Casimir bounds for a Heisenberg magnet on a graph of six sites and eight bonds

Site i has spin sᵢ and spin vector Sᵢ (ħ = 1). Enclose the lowest eigenvalue E₀ of
  (a) H = S₁·S₂ + S₂·S₃ + S₂·S₄ + S₂·S₅ + S₂·S₆ + S₃·S₆ + S₄·S₆ + S₅·S₆, with all spins 1/2
  (b) H = S₁·S₂ + 2S₂·S₃ + 2S₂·S₄ + 2S₂·S₅ + 2S₂·S₆ + S₃·S₆ + S₄·S₆ + S₅·S₆, with all spins 1/2
  (c) H = 5S₁·S₂ + 2S₂·S₃ + 2S₂·S₄ + 2S₂·S₅ + 3S₂·S₆ + 3S₃·S₆ + 3S₄·S₆ + 3S₅·S₆, with spin 1/2 on sites 1, 2 and 6; 3/2 on sites 3, 4 and 5

Bounds are rounded outwards (lower ones down, upper ones up). Percentages come from the rounded numbers as printed.

(a) Giving each term its own lowest eigenvalue, E₀ ≥ −6. Larger blocks can do better, and the addition of angular momenta solves some of them.

If the spins of two groups of sites add up to p ≥ q, the scalar product of their spin vectors is at least −q(p + 1). Allowing stars (a site with some of its neighbours), write H as the sum of the left sides in
  S₂·(S₁ + S₃ + S₄ + S₅ + S₆) ≥ −(1/2)·(7/2) = −7/4
  S₆·(S₃ + S₄ + S₅) ≥ −(1/2)·(5/2) = −5/4
So E₀ ≥ −3.

Over all pairs of a group with total spin S, Σ Sᵢ·Sⱼ = [S(S+1) − Σ sᵢ(sᵢ+1)]/2. Allowing fully connected groups, write H as the sum of the left sides in
  (1/3)S₁·S₂ ≥ −(1/3)·(1/2)·(3/2) = −1/4
  (2/3)S₂·(S₁ + S₃ + S₄ + S₅) ≥ −(2/3)·(1/2)·3 = −1
  (2/3)S₆·(S₃ + S₄ + S₅) ≥ −(2/3)·(1/2)·(5/2) = −5/6
  (1/3)[S₂·S₃ + S₂·S₆ + S₃·S₆] ≥ (1/3)(3/4 − 3·(3/4))/2 = −1/4
  (1/3)[S₂·S₄ + S₂·S₆ + S₄·S₆] ≥ −1/4
  (1/3)[S₂·S₅ + S₂·S₆ + S₅·S₆] ≥ −1/4
The shared terms add up: 1/3 + 2/3 = 1 for S₁·S₂; 2/3 + 1/3 = 1 for S₂·S₃, S₂·S₄, S₂·S₅, S₃·S₆, S₄·S₆, S₅·S₆; 1/3 + 1/3 + 1/3 = 1 for S₂·S₆. So E₀ ≥ −17/6 ≥ −2.8334. Allowing bipartite blocks (two groups with every bond between them) gains nothing.

For an upper bound, take the state with
  S₁ + S₃ + S₄ + S₅ (spin 2) and S₂ + S₆ (spin 1) coupled to spin 1 up, with scalar product −3 and ⟨S₁ᶻ⟩ = ⟨S₃ᶻ⟩ = ⟨S₄ᶻ⟩ = ⟨S₅ᶻ⟩ = 3/8, ⟨S₂ᶻ⟩ = ⟨S₆ᶻ⟩ = −1/4
In a group of sites at its largest spin p, Sᵢ acts as sᵢ/p times the group's spin, and an inner bond gives sᵢsⱼ. The moments follow from a rule: if spins p and q are coupled to total spin S with Sᶻ = S, the first has the mean z component [S(S+1) + p(p+1) − q(q+1)]/(2S + 2). This gives ⟨H⟩ = −3/8 − 3/8 − 3/8 − 3/8 + 1/4 − 3/8 − 3/8 − 3/8 = −19/8 = −2.375.

Hence −2.8334 ≤ E₀ ≤ −2.375, a gap of 19% of the trial energy's depth below the spectrum's mean (at 0). Numerically (uncertified) E₀ ≈ −2.5000, so the lower bound has 73% of the slack.

(b) Term by term, E₀ ≥ −9.

Allowing stars, write H as the sum of the left sides in
  S₂·(S₃ + S₄ + S₅) ≥ −5/4
  S₂·(S₁ + S₃ + S₄ + S₅ + S₆) ≥ −7/4
  S₆·(S₂ + S₃ + S₄ + S₅) ≥ −(1/2)·3 = −3/2
Here 1 + 1 = 2 for S₂·S₃, S₂·S₄, S₂·S₅, S₂·S₆. So E₀ ≥ −9/2 = −4.5.

Allowing fully connected groups, write H as the sum of the left sides in
  (1/3)S₂·(S₃ + S₄ + S₅) ≥ −(1/3)·(1/2)·(5/2) = −5/12
  S₂·(S₁ + S₃ + S₄ + S₅) ≥ −3/2
  (1/3)S₆·(S₃ + S₄ + S₅) ≥ −5/12
  (2/3)[S₂·S₃ + S₂·S₆ + S₃·S₆] ≥ (2/3)(3/4 − 3·(3/4))/2 = −1/2
  (2/3)[S₂·S₄ + S₂·S₆ + S₄·S₆] ≥ −1/2
  (2/3)[S₂·S₅ + S₂·S₆ + S₅·S₆] ≥ −1/2
Here 1/3 + 1 + 2/3 = 2 for S₂·S₃, S₂·S₄, S₂·S₅; 1/3 + 2/3 = 1 for S₃·S₆, S₄·S₆, S₅·S₆; 2/3 + 2/3 + 2/3 = 2 for S₂·S₆. So E₀ ≥ −23/6 ≥ −3.8334. Allowing bipartite blocks gains nothing.

For an upper bound, take the state with
  S₃ + S₄ + S₅ (spin 3/2) and S₂ + S₆ (spin 1) coupled to spin 1/2 up, with scalar product −5/2 and ⟨S₂ᶻ⟩ = ⟨S₆ᶻ⟩ = −1/6, ⟨S₃ᶻ⟩ = ⟨S₄ᶻ⟩ = ⟨S₅ᶻ⟩ = 5/18
  S₁ᶻ = 1/2
A bond between separate factors of the state gives ⟨Sᵢᶻ⟩⟨Sⱼᶻ⟩. This gives ⟨H⟩ = (1/2)·(−1/6) + 2·(−5/12) + 2·(−5/12) + 2·(−5/12) + 2·(1/4) − 5/12 − 5/12 − 5/12 = −10/3 ≤ −3.3333.

Hence −3.8334 ≤ E₀ ≤ −3.3333, a gap of 15% of the trial energy's depth below the spectrum's mean (at 0). Numerically E₀ ≈ −3.4142, so the lower bound has 84% of the slack.

(c) Term by term, E₀ ≥ −99/4.

Allowing stars, write H as the sum of the left sides in
  3S₁·S₂ ≥ −3·(1/2)·(3/2) = −9/4
  2S₂·(S₁ + S₃ + S₄ + S₅ + S₆) ≥ −2·(1/2)·(13/2) = −13/2
  2S₆·(S₃ + S₄ + S₅) ≥ −2·(1/2)·(11/2) = −11/2
  S₆·(S₂ + S₃ + S₄ + S₅) ≥ −(1/2)·6 = −3
Here 3 + 2 = 5 for S₁·S₂; 2 + 1 = 3 for S₂·S₆, S₃·S₆, S₄·S₆, S₅·S₆. So E₀ ≥ −69/4 = −17.25. Allowing fully connected groups gains nothing. Allowing bipartite blocks gains nothing.

For an upper bound, take the state with
  S₁ + S₃ + S₄ + S₅ (spin 5) and S₂ + S₆ (spin 1) coupled to spin 4 up, with scalar product −6 and ⟨S₁ᶻ⟩ = 12/25, ⟨S₂ᶻ⟩ = ⟨S₆ᶻ⟩ = −2/5, ⟨S₃ᶻ⟩ = ⟨S₄ᶻ⟩ = ⟨S₅ᶻ⟩ = 36/25
This gives ⟨H⟩ = 5·(−3/10) + 2·(−9/10) + 2·(−9/10) + 2·(−9/10) + 3·(1/4) + 3·(−9/10) + 3·(−9/10) + 3·(−9/10) = −57/4 = −14.25.

Hence −17.25 ≤ E₀ ≤ −14.25, a gap of 21% of the trial energy's depth below the spectrum's mean (at 0). Numerically E₀ ≈ −14.6826, so the lower bound has 86% of the slack.